Moment hierarchy for the spin-1 Heisenberg model on the three-dimensional Lieb lattice

Spins 1 sit on the infinite three-dimensional Lieb lattice (a simple cubic lattice with an extra site on every bond). Its 3D cell has four sites (A, B1 to B3), and B1(0,1,0) is B1 shifted by (0,1,0) cells. Each cell's six bonds are equivalent, with J = 1: A–B1, A–B1(0,1,0), A–B2, A–B2(0,0,1), A–B3, A–B3(−1,0,0).
H = Σ J Sᵢ·Sⱼ counts each bond once, with ħ = 1. Bound the ground-state energy per site, e.

Bounds and proved ranges are rounded outwards (lower ends down, upper ends up), and a tiny safety margin can shift even round values. Gaps and percentages come from the printed numbers.

Let c be the mean of ⟨S·S⟩ over the bonds. Then e = 1.5 c. Squares give a first bound. Their four-spin terms cancel by S×S = iS, and an unbonded pair is given its extreme S·S.
Let S be A's spin, and L the sum over B1, B1(0,1,0), B2, B2(0,0,1), B3, B3(−1,0,0). For U = −7S − L + iS×L and V = 7 + S·L,
  0 ≤ U†·U + V² = 147 + 39S·L + 3L².
On average S·L = 6c and L² ≤ 42, so 234c ≥ −273.
Multiplying by 0.00641 gives e ≥ −1.74993 + R, with the remainder R = 0.00006 c. Since c ≥ −2, R ≥ −0.00012. So e ≥ −1.7501.

Any state bounds e from above. These repeat a unit along the given cell vectors, perhaps with commuting or disjoint gates on top, so that interval arithmetic can evaluate them on the infinite lattice.
optimized unit | repeated by | e ≤
four unentangled spins | (1,0,0) (0,1,0) (0,0,1) | −1.5 + 10⁻⁶
four spins with 6 commuting gates exp(−iθSᶻSᶻ), one a bond, in local axes | (1,0,0) (0,1,0) (0,0,1) | −1.6989
two 10-site clusters | (1,0,1) (1,−1,−1) (0,2,−1) | −1.6296
one 8-site cluster joined by two 3-site gates | (1,0,0) (0,1,0) (0,0,2) | −1.6993

The matrix ⟨P†Q⟩ over any list of operators is positive semidefinite in every state. A ground state averaged over symmetries keeps its energy, so entries can be equated under translations and 48 point operations, and many vanish or coincide by spin symmetries and time reversal. Optimizing over the remaining entries, or moments, is a semidefinite program, whose dual certificate is verified in interval arithmetic. Lists are centred on A and B1, with 1 included, and reach is the sum of an operator's sites' distances from the centre, in bonds. For example, with A, B1, B2 as sites 0 to 2, the matrix's real part, summed over components, includes
P \ Q | S₀ | S₁ | S₂ | iS₀×S₁ | iS₀×S₂
S₀ | 2 | c | c | −c | −c
S₁ | c | 2 | ⟨S₁·S₂⟩ | c | 0
S₂ | c | ⟨S₁·S₂⟩ | 2 | 0 | c
iS₀×S₁ | −c | c | 0 | 4 − c − ⟨(S₀·S₁)²⟩ | 2⟨S₁·S₂⟩ − Re⟨(S₀·S₁)(S₀·S₂)⟩
iS₀×S₂ | −c | 0 | c | 2⟨S₁·S₂⟩ − Re⟨(S₀·S₁)(S₀·S₂)⟩ | 4 − c − ⟨(S₀·S₂)²⟩

rung | operators added (how many at each centre) | moments | e ≥ | relative gap to −1.6993 | seconds
1 | Sᵢ to reach 1 (7+3) | 4 | −3.0001 | 77% | <0.1
2 | Sᵢ to reach 5 (139+95) | 89 | −3.0001 | 77% | 0.2
3 | Sᵢ·Sⱼ on bonds to reach 11 (228+228) | 279 | −3.0001 | 77% | 2
4 | Sᵢ×Sⱼ on bonds to reach 5 (42+22) | 337 | −1.8472 | 8.7% | 3
5 | rank-2 SᵢSⱼ on bonds to reach 7 (72+72) | 405 | −1.8472 | 8.7% | 3
6 | products of spins two steps apart to reach 2 (63+33) | 740 | −1.7285 | 1.7% | 4
7 | three-spin products to reach 5 (84+124) | 1357 | −1.7243 | 1.5% | 8
8 | Sᵢ×Sⱼ on bonds to reach 9 (150+114); rank-2 SᵢSⱼ on bonds to reach 11 (228+228); products of spins two steps apart to reach 4 (153+123); three-spin products to reach 6 (204+164) | 2822 | −1.7230 | 1.4% | 38
Rank 2 is the symmetric traceless part of the tensor product, and pairs two steps apart get all three products. Three-spin products live on connected triples, as Sᵢ(Sⱼ·Sₖ) and Sᵢ·(Sⱼ×Sₖ). The levels of a six-arm star require 6c ≥ −7, but rungs 1, 2, 3, 4 and 5 have −12.000, −12.000, −12.000, −7.389 and −7.389. Rung 6 has −6.914.

Starting from rung 7's −1.7243, each group of operators is either dropped or extended by one shell, and the extensions' gains were used to choose rung 8:
operators | e ≥ if dropped | next reach (how many) | moments | e ≥ if extended
Sᵢ | −1.7574 | 6 (177+201) | 1600 | −1.7242
Sᵢ·Sⱼ on bonds | −1.7275 | not run | – | –
Sᵢ×Sⱼ on bonds | −1.8741 | 7 (72+72) | 1357 | −1.7237
rank-2 SᵢSⱼ on bonds | −1.7243 | 9 (150+114) | 1549 | −1.7243
products of spins two steps apart | −1.7281 | 4 (153+123) | 1697 | −1.7237
three-spin products | −1.7285 | 6 (204+164) | 1961 | −1.7234
Dropping Sᵢ×Sⱼ on bonds costs most, 0.1498 or 599% of that rung's gap. Of the extensions that were run, that of three-spin products gains most, 0.0009 or 3.6% of that rung's gap. Adding products of spins two steps apart gained 0.1187 at first, but only 0.0038 of that is lost by dropping them now.

Rung 8 raises the −1.7501 worked out above to −1.7230, with a separate certificate that isn't printed. So −1.7230 ≤ e ≤ −1.6993, which is 0.1993 to 0.2230 below the unentangled state's −1.5. Quantum Monte Carlo on 864 sites at temperature 1/20 gives an uncertified −1.7192 ± 0.0004, 16% of the way from the lower bound to the upper. Minimizing and maximizing a mean under rung 7 and e ≤ −1.6993 bounds it too.
symmetry-averaged mean | rung 8, uncertified | proved range
S·S on A–A(1,0,0) (2 steps) | 0.803 | 0.627 to 0.929
S·S on A–B1(1,0,0) (3 steps) | −0.845 | −0.964 to −0.681
S·S on A–B1(0,−1,0) (3 steps) | −0.844 | −1.009 to −0.609
S·S on A–A(1,1,0) (4 steps) | 0.760 | 0.479 to 0.975
S·S on A–A(2,0,0) (4 steps) | 0.757 | ≥ 0.296